Order of two Bloch levels at Γ in a simple cubic lattice with space group Pn3̄m

A particle in the infinite continuum has H = −∇² + V, with

V = −0.5 C₁ − 0.5 C₂
C₁ = cos(x + y) − cos(x − y) + cyclic
C₂ = cos 3x cos y cos z + cyclic

Lengths are in units of a/2π and energies of (2πħ/a)²/2m, for a cube of side a. Reciprocal vectors G = (h, j, l) have integer entries, and |G|² = h² + j² + l².

At Bloch vector k = (0, 0, 0), sector A is even under (x, y, z) → (−y + π, −x + π, z) and (−z + π, y, −x + π), and odd under (x + π, −y, z + π). Sector B is even under (−x, y + π, z + π) and (x, z, y), and odd under (x + π, y + π, −z). Bound their lowest levels, E_A and E_B, and Δ = E_B − E_A. “+ cyclic” adds the two images, under x → y → z → x, of all the terms before it in its sum.

Bounds are rounded outwards (lower ones down, upper ones up). Percentages and bounds on Δ come from the printed numbers.

Term by term V ≥ −(0.5×6 + 0.5×3) = −4.5, and subdividing the cell proves V ≥ v = −1.51.

Sector A has symmetrized waves of kinetic energy 1, 3, 5, …, of which nine are needed.

function | kinetic energy t | mean square
f₁ = sin x + sin y + sin z | 1 | 3/2
f₂ = sin x sin y sin z | 3 | 1/8
f₃ = cos 2x sin y + cos 2x sin z + cyclic | 5 | 3/2
f₄ = sin 2x cos y cos z + cyclic | 6 | 3/8
f₅ = cos 2x cos 2y sin z + cyclic | 9 | 3/8
f₆ = sin 2x sin 2y sin 2z | 12 | 1/8
f₇ = cos 3x sin 2y cos z + cos 3x cos y sin 2z + cyclic | 14 | 3/4
f₈ = sin 4x cos y cos z + cyclic | 18 | 3/8
f₉ = sin 4x sin 2y sin 2z + cyclic | 24 | 3/8

C₁f₁ = −2 f₁ − 6 f₂ + f₃
C₂f₁ = −(1/2) f₄ + (1/2) f₇ + (1/2) f₈
Vf₁ = f₁ + 3 f₂ − 0.5 f₃ + 0.25 f₄ − 0.25 f₇ − 0.25 f₈
C₁f₂ = −(1/2) f₁ + (1/2) f₃ − (1/2) f₅
C₂f₂ = −(3/8) f₆ + (1/8) f₉
Vf₂ = 0.25 f₁ − 0.25 f₃ + 0.25 f₅ + 0.1875 f₆ − 0.0625 f₉

So f₁ has energy θ = 1 + 1 = 2, and squared couplings (after normalization) w₂ = 3²/12 = 0.75, w₃ = 0.5² = 0.25, w₄ = 0.25²/4 = 0.015625, w₇ = 0.25²/2 = 0.03125 and w₈ = 0.25²/4 = 0.015625. Orthogonal to f₁ and f₂, H ≥ t + v ≥ 5 − 1.51 = 3.49. So E = 1.48 is a lower bound if the Schur complement of H − E on f₁ and f₂ is nonnegative. Each other function lowers that by at most the product of its couplings over t + v − E, which leaves 3/2 × [[a, b], [b, c]], with
a = 0.52 − 0.25/2.01 − 0.015625/3.01 − 0.03125/11.01 − 0.015625/15.01 ≥ 0.386
c = 19/150 − 0.0625/2.01 − 0.015625/6.01 − (3/1024)/9.01 − (1/1024)/21.01 ≥ 0.092
|b| = |0.25 − 0.125/2.01| ≤ 0.188
As a > 0 and ac ≥ b², E_A ≥ 1.48. From above, f₁ + u f₂ has energy (2 + 0.5 u + 0.25 u²)/(1 + (1/12) u²), and u = −2 gives E_A ≤ 1.50.

Sector B starts at t = 1, 2, 3, …, of which 15 are needed.

function | t | mean square
g₁ = cos x | 1 | 1/2
g₂ = cos x sin y sin z | 3 | 1/8
g₃ = sin 2x sin y + sin 2x sin z | 5 | 1/2
g₄ = cos x cos 2y + cos x cos 2z | 5 | 1/2
g₅ = cos 2x cos y cos z | 6 | 1/8
g₆ = sin 2y sin 2z | 8 | 1/4
g₇ = sin 2x cos 2y sin z + sin 2x sin y cos 2z | 9 | 1/4
g₈ = cos x cos 2y cos 2z | 9 | 1/8
g₉ = cos 3y cos z + cos y cos 3z | 10 | 1/2
g₁₀ = cos 2x sin 2y sin 2z | 12 | 1/8
g₁₁ = cos 2x cos 3y cos z + cos 2x cos y cos 3z | 14 | 1/4
g₁₂ = cos 4x cos y cos z | 18 | 1/8
g₁₃ = sin 4y sin 2z + sin 2y sin 4z | 20 | 1/2
g₁₄ = cos 4x sin 2y sin 2z | 24 | 1/8
g₁₅ = cos 2x sin 4y sin 2z + cos 2x sin 2y sin 4z | 24 | 1/4

C₁g₁ = −2 g₂ − g₃
C₂g₁ = (1/2) g₅ + (1/2) g₉ + (1/2) g₁₁ + (1/2) g₁₂
Vg₁ = g₂ + 0.5 g₃ − 0.25 g₅ − 0.25 g₉ − 0.25 g₁₁ − 0.25 g₁₂
C₁g₂ = −(1/2) g₁ − (1/2) g₃ + (1/2) g₄ + (1/2) g₇ − (1/2) g₈
C₂g₂ = −(1/4) g₆ − (1/8) g₁₀ + (1/8) g₁₃ + (1/8) g₁₄ + (1/8) g₁₅
Vg₂ = 0.25 g₁ + 0.25 g₃ − 0.25 g₄ + 0.125 g₆ − 0.25 g₇ + 0.25 g₈ + 0.0625 g₁₀ − 0.0625 g₁₃ − 0.0625 g₁₄ − 0.0625 g₁₅

Here θ = 1, and w₂ = 1²/4 = 0.25, w₃ = 0.5² = 0.25, w₅ = 0.25²/4 = 0.015625, w₉ = 0.25² = 0.0625, w₁₁ = 0.25²/2 = 0.03125 and w₁₂ = 0.25²/4 = 0.015625. Keeping g₁ and g₂, with E = 0.489 below 2 − 1.51:
a = 0.511 − 0.25/3.001 − 0.015625/4.001 − 0.0625/8.001 − 0.03125/12.001 − 0.015625/16.001 ≥ 0.4123
c = 0.62775 − 0.125/3.001 − 0.0078125/6.001 − 0.046875/7.001 − (1/1024)/10.001 − (1/256)/18.001 − (3/1024)/22.001 ≥ 0.5776
|b| = |0.25 − 0.125/3.001| ≤ 0.2084
As a > 0 and ac ≥ b², E_B ≥ 0.489. From above, g₁ + u g₂ has energy (1 + 0.5 u + 0.75 u²)/(1 + 0.25 u²), and u = −0.47 gives E_B ≤ 0.882.

So far −1.011 ≤ Δ ≤ −0.598, which already puts B lower. Now let P project on a sector's n functions of least kinetic energy, listed above or not. Ritz's upper bound ignores the rest. Schur's lower bound keeps the couplings to them, but lowers V to −1.51 among them. Aronszajn's lowers W = V + 1.51 ≥ 0 to WP(PWP)⁻¹PW, and also bounds the second level, which Temple's inequality needs.

sector | n | Ritz (upper) | Schur | Aronszajn | Temple | (upper − best lower)/splitting | time
A | 1 | 2.00 | 0.80 | 1.00 | 0.02 | 153% | 4 ms
A | 3 | 1.501 | 1.484 | 1.484 | 1.433 | 2.6% | 4 ms
A | 7 | 1.4919 | 1.4877 | 1.4877 | 1.4624 | 0.64% | 4 ms
A | 16 | 1.48832 | 1.48814 | 1.48814 | 1.48602 | 0.027% | 5 ms
A | 36 | 1.48815598 | 1.48815583 | 1.48815583 | 1.48815233 | 2.3×10⁻⁵% | 7 ms
B | 1 | 1.00 | 0.48 | 0.48 | no bound | 79% | 4 ms
B | 3 | 0.882 | 0.806 | 0.811 | 0.594 | 11% | 4 ms
B | 7 | 0.845 | 0.831 | 0.831 | 0.732 | 2.1% | 5 ms
B | 17 | 0.8362 | 0.8327 | 0.8327 | 0.7948 | 0.53% | 6 ms
B | 40 | 0.833083 | 0.833067 | 0.833067 | 0.832711 | 0.0024% | 10 ms
B | 88 | 0.83306851 | 0.83306836 | 0.83306836 | 0.83306279 | 2.3×10⁻⁵% | 25 ms

Hence −0.65508762 ≤ Δ ≤ −0.65508732, and B is lower. Among all the levels at this k (uncertified), E_A is band 12 and E_B is shared by bands 4 to 6.

First-order perturbation theory gives Δ = −1. Second order gives 2 − 0.75/2 − 0.25/4 − 0.015625/5 − 0.03125/13 − 0.015625/17 ≈ 1.556 for A, which is provably too high, by about 10% of |Δ|. For B it gives 1 − 0.25/2 − 0.25/4 − 0.015625/5 − 0.0625/9 − 0.03125/13 − 0.015625/17 ≈ 0.799, which is provably too low, by about 5.2% of |Δ|.

Against E_A ≈ 1.488156, at n = 7 the Ritz value, 1.491802, is 0.003646 too high and the Schur bound, 1.487719, is 0.000437 too low. The omitted part of the state has mean kinetic energy 14 and mean potential −0.2 (uncertified), where the bound assumes −1.51. Giving every omitted function the least of their kinetic energies, 12, makes the Schur bound 1.486554, which multiplies its error by 3.7. Using the floor −4.5 instead makes the Schur bound 1.486177, which multiplies its error by 4.5.